Bounds on the magnetization of the t–J model on a chain with triangles and five sites per cell at n = 3/5

Spin-½ electrons move on an infinite one-dimensional lattice with sites A, B, C, D and E in each cell, and the operators c are projected so that no site is doubly occupied. Each cell's bonds, with the far end's cell offset in brackets, are of four types:
  α: A–C, A–D
  β: B–C, C–E, B–D(1), E–D(1)
  γ: B–E
  δ: C–D
Coordination numbers are 2 for A, 3 for B and E, and 4 for C and D.

  H = Σ_bonds [−t T_ij + J(S_i·S_j − (1/4) n_i n_j)],

with T_ij = Σ_σ (c†_iσ c_jσ + h.c.), n_i = n_i↑ + n_i↓ and S_i the spin at i. Here t = −1 and J = 0.5. There are n = 3/5 electrons per site, or 3 per cell. Let m be twice the total Sᶻ per site, and e(m) the lowest energy per site at that m. How large can m be in a ground state, with and without a field term −b m?

Bounds are rounded outwards (lower ones down, upper ones up), and the lines' intercepts down; a tiny safety margin can shift even round values. Percentages come from the printed numbers, and the percentage of saturation is rounded up.

Lower bounds come from Anderson's argument. In a symmetry-averaged state equivalent terms have equal means, so one cell of H − μ Σ n_i − 2bSᶻ has the same mean as any cluster operator h with the same total coefficient for each type of term. That mean is at least the lowest level of h over all particle numbers. The equivalent sites are B ~ E and C ~ D. The coefficients are optimized on the sites A0 B0 C0 D0 E0, and then on A0 B0 C0 E0 A1 B1 C1 D1 E1 D2, there with T_ij and S_i·S_j allowed on further pairs, in 25 s a point. Sites are named by position, so B1 is site B of cell 1. Upper bounds are from matrix-product states of bond dimension up to 56. The gap between the two is given relative to the energy 0.7340 that the lowest trial state gains over uncorrelated sites, filled at random. These have energy −0.0720.

At m = 7/15, with sites numbered from 1 as listed, the coefficients on five sites, at μ = −0.1 and b = 0, round to
  h = 1.6 T_13 + 0.4 T_14 + 4(T_23 + T_35)/2 + T_25 + T_34 + 0.56 S_1·S_3 + 0.44 S_1·S_4 + 2(S_2·S_3 + S_3·S_5)/2 + 0.5 S_2·S_5 + 0.5 S_3·S_4 + 0.38 n_1 n_3 − 0.63 n_1 n_4 − 0.5(n_2 n_3 + n_3 n_5)/2 − 0.125 n_2 n_5 − 0.125 n_3 n_4 + 0.1 n_1 + 0.2(n_2 + n_5)/2 − 0.31 n_3 + 0.51 n_4.
With 0, 1, 2, … electrons the lowest levels are about 0.00, −3.16, −4.055, −4.062, −4.063, −1.71. The proved minimum gives e ≥ [−4.0629 − 0.1 × 3]/5 ≥ −0.8726. A separate certificate, not shown, has less rounded coefficients, and its own minimum over all particle numbers gives −0.8714.

The table's other lower bounds, including all those on 10 sites, come from separate certificates that are not shown. Unless stated otherwise, what follows uses the better lower bound in each row. Full polarization is m = 3/5. Each certificate holds at every m, as a line of slope b below e(m).
m | lower bound, 5 sites | lower bound, 10 sites | upper bound | gap | the better bound's line
0 | −0.8714 | −0.8112 | −0.8060 | 0.71% | −0.8112
1/15 | −0.8714 | −0.8111 | −0.8059 | 0.71% | −0.8114 + 0.004m
1/5 | −0.8714 | −0.8104 | −0.8057 | 0.64% | −0.8132 + 0.014m
1/3 | −0.8714 | −0.8076 | −0.8040 | 0.49% | −0.8153 + 0.023m
2/5 | −0.8714 | −0.8061 | −0.8025 | 0.49% | −0.8165 + 0.026m
7/15 | −0.8714 | −0.8042 | −0.8007 | 0.48% | −0.8173 + 0.028m
3/5 | −0.8523 | −0.8001 | −0.7959 | 0.57% | –
At full polarization any large enough b will do, so no line is listed.

Without a field, no line may lie above a trial energy at the ground state's m. Here the state with m = 0 reaches −0.8060, so m ≤ (−0.8060 + 0.8173)/0.028 ≤ 0.41. That is 69% of saturation at most. By convexity and spin reversal e(0) is the minimum, so full polarization costs at least −0.8001 + 0.8060 = 0.0059 and at most −0.7959 + 0.8112 = 0.0153 per site. To beat the state with m = 1/3, saturation needs b ≥ (−0.8001 + 0.8040)/(4/15) ≥ 0.014.

Convexity also brackets the field that holds a given m between chords (lower limits under 0.01 are left out):
  m = 1/15: b ≤ (−0.8025 + 0.8111)/(1/3) ≤ 0.03
  m = 1/5: b ≤ (−0.7959 + 0.8104)/0.4 ≤ 0.04
  m = 1/3: b ≤ (−0.7959 + 0.8076)/(4/15) ≤ 0.05
  m = 2/5: b ≤ (−0.7959 + 0.8061)/0.2 ≤ 0.06
  m = 7/15: b ≤ (−0.7959 + 0.8042)/(2/15) ≤ 0.07